Free energy of a spin-1/2 Heisenberg cluster on a ring of 11

Quantum spins a, b, c, d, e, f, g, h, i, j, k of size 1/2 have H = ΣJ S·S′ = a·b + b·c + c·d + d·e + e·f + f·g + g·h + h·i + i·j + j·k + 2 a·k. With ħ and Boltzmann's constant 1, bound F = −T ln Z at T = 1.

Bounds are rounded outwards (lower ones down, upper ones up), and the gaps between them come from the printed numbers.

There are 2¹¹ = 2048 states. With X = S(S + 1) = 3/4, the means mₙ of Hⁿ over them are m₁ = 0, m₂ = ΣJ²XX′/3 = (10×(3/4)² + 4×(3/4)²)/3 = 21/8 and, with no triangles, m₃ = −ΣJ³XX′/6 = −(10×(3/4)² + 8×(3/4)²)/6 = −27/16. Exact integer traces give the next ones as 591/32, −2205/64, 6801/32, −21357/32.

Adding angular momenta, b·(a + c) ≥ −1, 2 a·k ≥ −3/2, d·(c + e) ≥ −1, f·(e + g) ≥ −1, h·(g + i) ≥ −1 and j·(i + k) ≥ −1, so H ≥ −13/2. Parallel spins give the ceiling 3.

Z/2048 is the mean over the spectrum of φ(x) = exp(−x), whose derivatives alternate in sign. A Gauss, Radau or Lobatto rule replaces the spectrum by a few weighted nodes with the same first K moments. It fixes none, one or both of those two ends as nodes, and the others are the roots of an orthogonal polynomial. By Hermite's remainder it overestimates Z if it has a node at −13/2, and otherwise underestimates it.
K = 2: Radau gives (21/359) φ(−13/2) + (338/359) φ(21/52) ≈ 38.91 + 0.63, so F ≥ −11.302.
   Radau gives (24/31) φ(−7/8) + (7/31) φ(3) ≈ 1.857 + 0.011, so F ≤ −8.249.
K = 3: Lobatto gives (93/4142) φ(−13/2) + 0.8090 φ(−4/9) + (397/2356) φ(3) ≈ 14.93 + 1.26 + 0.01, so F ≥ −10.410.
   Gauss, from the roots of 56x² + 36x − 147, gives 0.4027 φ((−9 − √2139)/28) + 0.5973 φ((−9 + √2139)/28) ≈ 2.897 + 0.158, so F ≤ −8.741.
K = 4: Radau, from the roots of 1985x² − 179x − 4623, gives 0.007308 φ(−13/2) + 0.49545 φ(−1.4817) + 0.4972 φ(1.572) ≈ 4.861 + 2.180 + 0.103, so F ≥ −9.591.
   Radau, from the roots of 310x² + 647x − 422, gives 0.23864 φ(−2.6089) + 0.6704 φ(0.5218) + 0.09091 φ(3) ≈ 3.242 + 0.398 + 0.005, so F ≤ −8.917.
K = 5: Lobatto, from the roots of 16940x² + 22045x − 28976, gives 0.003330 φ(−13/2) + 0.323036 φ(−2.11146) + 0.6015 φ(0.8101) + 0.07215 φ(3) ≈ 2.215 + 2.668 + 0.268 + 0.004, so F ≥ −9.265.
   Gauss, from the roots of x³ + 1.7297x² − 5.9237x − 2.8531, gives 0.11772 φ(−3.273) + 0.56314 φ(−0.4396) + 0.31914 φ(1.983) ≈ 3.107 + 0.874 + 0.044, so F ≤ −9.017.
K = 6: Radau, from the roots of x³ + 0.74527x² − 5.8350x − 0.56027, gives 0.0014163 φ(−13/2) + 0.1786 φ(−2.775) + 0.55757 φ(−0.09501) + 0.26246 φ(2.125) ≈ 0.942 + 2.864 + 0.613 + 0.031, so F ≥ −9.118.
   Radau, from the roots of x³ + 3.47322x² − 2.28492x − 5.22645, gives 0.067111 φ(−3.7094) + 0.44205 φ(−1.075) + 0.44313 φ(1.311) + 0.047712 φ(3) ≈ 2.740 + 1.295 + 0.119 + 0.002, so F ≤ −9.049.

Twenty traces took 4 s. Gaps are relative to −T ln 2048 − F, which is 1.44 at the last row's midpoint, and K = 11 is skipped.
K | F ≥ | F ≤ | gap
6 | −9.118 | −9.049 | 4.8%
7 | −9.082 | −9.062 | 1.4%
8 | −9.0702 | −9.0658 | 0.31%
9 | −9.06783 | −9.06686 | 0.067%
10 | −9.06726 | −9.06707 | 0.013%
12 | −9.0671328 | −9.0671274 | 0.00038%
13 | −9.06712950 | −9.06712870 | 5.6×10⁻⁵%
For the lower bound at K = 6, the bond-by-bond floor −9 gives −9.239, and the floor −5.38 from a certified diagonalization gives −9.090.

The susceptibility has χT = tr M²e^(−H/T)/Z, with M = ΣSᶻ. The same rules bound that trace, on the spectrum weighted by M², and it is divided by the opposite bound on Z. The mean of M² over all states is ΣX/3 = 11/4, that of M²H is (2/9)ΣJXX′ = 3/2, and higher powers of H give 229/32, 393/64, 5333/128, 5429/256. With K = 12:
T | F ≥ | F ≤ | χT ≥ | χT ≤
4 | −30.843 | −30.842 | 2.376 | 2.377
2 | −15.960 | −15.959 | 2.017 | 2.018
1 | −9.068 | −9.067 | 1.415 | 1.416
1/2 | −6.417 | −6.412 | 0.73 | 0.75
1/4 | −5.88 | −5.64 | 0.12 | 1.39